Four estimates tested against bounds for the spin-3/2 XXZ model on an open chain of three sites

The bonds ⟨ij⟩ are 1–2, 2–3. H = Σ J [SᵢˣSⱼˣ + SᵢʸSⱼʸ + Δ SᵢᶻSⱼᶻ], in the sector whose total Sᶻ is N below its maximum. On which side of the lowest eigenvalue E₀ do the usual estimates from three moments of a state φ fall?
  (a) N = 4; J = 4; Δ = 3; φ is spread over all configurations
  (b) N = 4; J = 4; Δ = −2; φ is built from a configuration of lowest energy

Bounds are rounded outwards (lower ones down, upper ones up), while estimates and Ritz values are rounded to the nearest. Percentages come from the rounded numbers as printed.

(a) Turn site 2 by π about z, which reverses the sign of the transverse terms (Marshall). Label each site by its number m of steps down from Sᶻ = 3/2, and write each coefficient as ψ times the root of the product of the binomial coefficients C(3, m). No off-diagonal element is positive, so by Perron–Frobenius some ground state is nonnegative and has every symmetry. Up to the site permutation (1 3), the amplitudes (with their weights) are ψ₁ on 310 (6), ψ₂ on 301 (6), ψ₃ on 220 (18), ψ₄ on 211 (54), ψ₅ on 202 (9), ψ₆ on 130 (6), ψ₇ on 121 (27). The weight w counts the configurations that share an amplitude, times that product. H is symmetric for the squared norm Σ wψ², and ⟨H⟩ = Σ wψ(Hψ)/Σ wψ². On the amplitudes, H acts as
  (Hψ)₁ = −6ψ₂ − 12ψ₃
  (Hψ)₂ = −6ψ₁ − 18ψ₂ − 18ψ₄
  (Hψ)₃ = −4ψ₁ − 6ψ₃ − 12ψ₄ − 4ψ₆
  (Hψ)₄ = −2ψ₂ − 4ψ₃ − 4ψ₅ − 8ψ₇
  (Hψ)₅ = −24ψ₄ − 18ψ₅
  (Hψ)₆ = −12ψ₃ − 36ψ₆ − 18ψ₇
  (Hψ)₇ = −16ψ₄ − 4ψ₆ − 6ψ₇

φ = (1, 1, 1, 1, 1, 1, 1) has Hφ = (−18, −42, −26, −18, −42, −66, −26) and H²φ = (564, 1188, 708, 564, 1188, 3156, 708). Its means of H, H² and H³ are −3276/126, 102456/126, −3435696/126, so its energy is η = −26, with variance σ² = 960/7 and third central moment κ = 7040/7. In the span of φ and Hφ, the Ritz values are η + y ± √(y² + σ²) with y = κ/(2σ²), here −67/3 ± √(121/9 + 960/7) ≈ −34.605, −10.062, and φ's squared overlap with the lower state is p = [1 + y/√(y² + σ²)]/2 ≈ 0.649.

For any positive ψ, the lowest level is a weighted average of the entry-by-entry ratios Hψ/ψ, as the overlap of ψ with that nonnegative ground state shows. So the least ratio is a lower bound (Barta), while ⟨H⟩ is an upper bound. ψ = (3, 4, 8, 3, 4, 56, 8) gives Hψ = (−120, −144, −320, −120, −144, −2256, −320), with ratios of about −40, −36, −40, −40, −36, −40.29, −40. The least gives E₀ ≥ −282/7 ≥ −40.2858, and ⟨H⟩ = (−2160 − 3456 − 46080 − 19440 − 5184 − 758016 − 69120)/(54 + 96 + 1152 + 486 + 144 + 18816 + 1728) ≤ −40.1964.

Hence −40.2858 ≤ E₀ ≤ −40.1964, a gap of 2.1% of the trial energy's depth below the best unsymmetrized configuration (at −36). Numerically (uncertified) E₀ ≈ −40.2083, so the lower bound has 87% of the slack.

Set against that enclosure, the estimates from φ (with the Ritz values and p unrounded) are
  Weinstein, η − σ: −37.711, above E₀
  Temple, η − σ²/(β − η) with the upper Ritz value for β: −34.605, above E₀
  Davidson, which multiplies the lower Ritz value's gain on η by 2 − p: −37.622, above E₀
  connected moments, η − σ⁴/κ: −44.701, below E₀
Temple's formula has returned the lower Ritz value, an upper bound: it needs a β that is at most the second level. Weinstein's interval η ± σ always holds some level, but here not the lowest.

(b) Now
  (Hψ)₁ = −6ψ₂ − 12ψ₃
  (Hψ)₂ = −6ψ₁ + 12ψ₂ − 18ψ₄
  (Hψ)₃ = −4ψ₁ + 4ψ₃ − 12ψ₄ − 4ψ₆
  (Hψ)₄ = −2ψ₂ − 4ψ₃ − 4ψ₅ − 8ψ₇
  (Hψ)₅ = −24ψ₄ + 12ψ₅
  (Hψ)₆ = −12ψ₃ + 24ψ₆ − 18ψ₇
  (Hψ)₇ = −16ψ₄ − 4ψ₆ + 4ψ₇

φ = (1, 0, 0, 0, 0, 0, 0) has Hφ = (0, −6, −4, 0, 0, 0, 0) and H²φ = (84, −72, −16, 28, 0, 48, 0). Its means of H, H² and H³ are 0/6, 504/6, 3744/6, so η = 0, with σ² = 84 and κ = 624. The Ritz values are 26/7 ± √(676/49 + 84) ≈ −6.175, 13.603, and p ≈ 0.688.

ψ = (55, 47, 51, 55, 47, 38, 51) gives Hψ = (−894, −756, −828, −894, −756, −618, −828), with ratios of about −16.25, −16.09, −16.24, −16.25, −16.09, −16.26, −16.24. The least gives E₀ ≥ −309/19 ≥ −16.2632, and ⟨H⟩ = (−295020 − 213192 − 760104 − 2655180 − 319788 − 140904 − 1140156)/(18150 + 13254 + 46818 + 163350 + 19881 + 8664 + 70227) ≤ −16.2316.

Hence −16.2632 ≤ E₀ ≤ −16.2316, a gap of 0.19% of the trial energy's depth below the best unsymmetrized configuration (at 0). Numerically E₀ ≈ −16.2317, so the lower bound has over 99% of the slack.

Set against that enclosure, the estimates from φ (with the Ritz values and p unrounded) are
  Weinstein: −9.165, above E₀
  Temple: −6.175, above E₀
  Davidson: −8.103, above E₀
  connected moments: −11.308, above E₀